Bottom of the lowest band, from local energies, in a rectangular lattice with plane group pm

A particle in the infinite continuum has H = −∇² + V, where

V = −1.5 C₁ − C₂ − 1.5 C₃
C₁ = sin y
C₂ = cos x
C₃ = cos x cos y

The coordinates are the phases bᵢ·r of the cell's reciprocal basis, so ∇² = ∂x² + 0.75∂y², with energies in units of ħ²b₁²/2m. Reciprocal vectors G = (h, j) have integer entries, and |G|² = h² + 0.75j². Bound the least energy E₀, which is measured from V's mean.

Bounds are rounded outwards (lower ones down, upper ones up). Percentages come from the printed numbers.

Term by term V ≥ −(1.5×1 + 1×1 + 1.5×1) = −4, and subdividing the cell proves V ≥ v = −3.13. To improve on E₀ ≥ −3.13, write H = (∇ + ∇S)†·(∇ + ∇S) + ε, with S real and periodic. Here ε = V + ∇²S − |∇S|² is the local energy of exp(−S). The first term is nonnegative and annihilates exp(−S), so min ε ≤ E₀ ≤ max ε (Barta).

Build S from C₁, C₂ and C₃. Each symmetrized wave C below has −∇²C = tC, so its coefficient in ∇Cᵢ·∇Cⱼ is that in CᵢCⱼ times (tᵢ + tⱼ − t)/2.

wave | t | size at most
C₁ | 0.75 | 1
C₂ | 1 | 1
C₃ | 1.75 | 1
C₄ = cos y | 0.75 | 1
C₅ = cos x sin y | 1.75 | 1
C₆ = cos 2y | 3 | 1
C₇ = cos 2x | 4 | 1
C₈ = cos x sin 2y | 4 | 1
C₉ = cos 2x cos y | 4.75 | 1
C₁₀ = cos 2x cos 2y | 7 | 1

C₁² = 1/2 − (1/2) C₆, so |∇C₁|² = 3/8 + (3/8) C₆
C₁C₂ = C₅, so ∇C₁·∇C₂ = 0
C₁C₃ = (1/2) C₈, so ∇C₁·∇C₃ = −(3/8) C₈
C₂² = 1/2 + (1/2) C₇, so |∇C₂|² = 1/2 − (1/2) C₇
C₂C₃ = (1/2) C₄ + (1/2) C₉, so ∇C₂·∇C₃ = (1/2) C₄ − (1/2) C₉
C₃² = 1/4 + (1/4) C₆ + (1/4) C₇ + (1/4) C₁₀, so |∇C₃|² = 7/16 + (1/16) C₆ − (1/16) C₇ − (7/16) C₁₀

For S = s₁C₁ + s₂C₂ + s₃C₃, ε has mean −0.375 s₁² − 0.5 s₂² − 0.4375 s₃², and its terms include C₁ times −1.5 − 0.75 s₁, C₂ times −1 − s₂ and C₃ times −1.5 − 1.75 s₃.

The coefficients −2, −1 and −6/7 would make ∇²S cancel V. Tuned for a term-by-term estimate, S = −0.076 C₁ − 0.85 C₃ gives
ε = −0.31825975 − 1.443 C₁ − C₂ − 0.0125 C₃ − 0.04732225 C₆ + 0.04515625 C₇ + 0.04845 C₈ + 0.31609375 C₁₀.
The waves add up to at most 2.913 in size, so E₀ ≥ −3.24, which is no better than v.

Tuned for the true minimum, S = −0.71 C₁ − 0.4 C₂ − 0.52 C₃ gives
ε = −0.3873375 − 0.9675 C₁ − 0.6 C₂ − 0.59 C₃ − 0.208 C₄ − 0.2059375 C₆ + 0.0969 C₇ + 0.2769 C₈ + 0.208 C₉ + 0.1183 C₁₀.
At (0, π/2), ε ≈ −1.77, and subdivision proves −1.78 ≤ ε ≤ 1.8 everywhere.

Since min ε is concave in S, it can be maximized numerically, and then proved by subdivision. The listed waves join S in order of their terms' sizes in the last ε above. The shortfall is measured from the upper end of −1.4353 ≤ E₀ ≤ −1.4352, which Ritz's method and a Schur complement give in 480 fully symmetric functions (the ground state is positive, so it has that symmetry).

waves in S | rounded coefficients of C₁, C₂, C₃ | E₀ ≥ | relative shortfall | time
C₁, C₂ and C₃ | −0.71, −0.40, −0.53 | −1.774 | 24% | 31 ms
+ C₄, C₈ | −0.88, −0.60, −0.37 | −1.587 | 11% | 30 ms
+ C₆, C₉, C₁₀ | −0.93, −0.63, −0.50 | −1.553 | 8.2% | 50 ms
+ C₅, C₇ | −0.88, −0.68, −0.49 | −1.499 | 4.4% | 91 ms
+ 10 more from the previous row's ε | −0.96, −0.72, −0.60 | −1.461 | 1.8% | 0.2 s
+ 20 more from the previous row's ε | −1.0, −0.76, −0.65 | −1.447 | 0.82% | 0.7 s

Add one wave to C₁, C₂ and C₃ and optimize again, for six of the seven others. C₄ with a rounded coefficient of −0.37 gives E₀ ≥ −1.613 (removing 48% of the shortfall), C₆ with −0.075 gives −1.705 (20%), C₇ with 0.051 gives −1.722 (15%), C₉ with 0.062 gives −1.652 (36%) and C₁₀ with 0.027 gives −1.714 (18%). C₈ removes little or nothing.

Second-order perturbation theory gives −1.5²×(1/2)/0.75 − 1²×(1/2)/1 − 1.5²×(1/4)/1.75 ≈ −2.321, which is provably too low, by about 62% of |E₀|.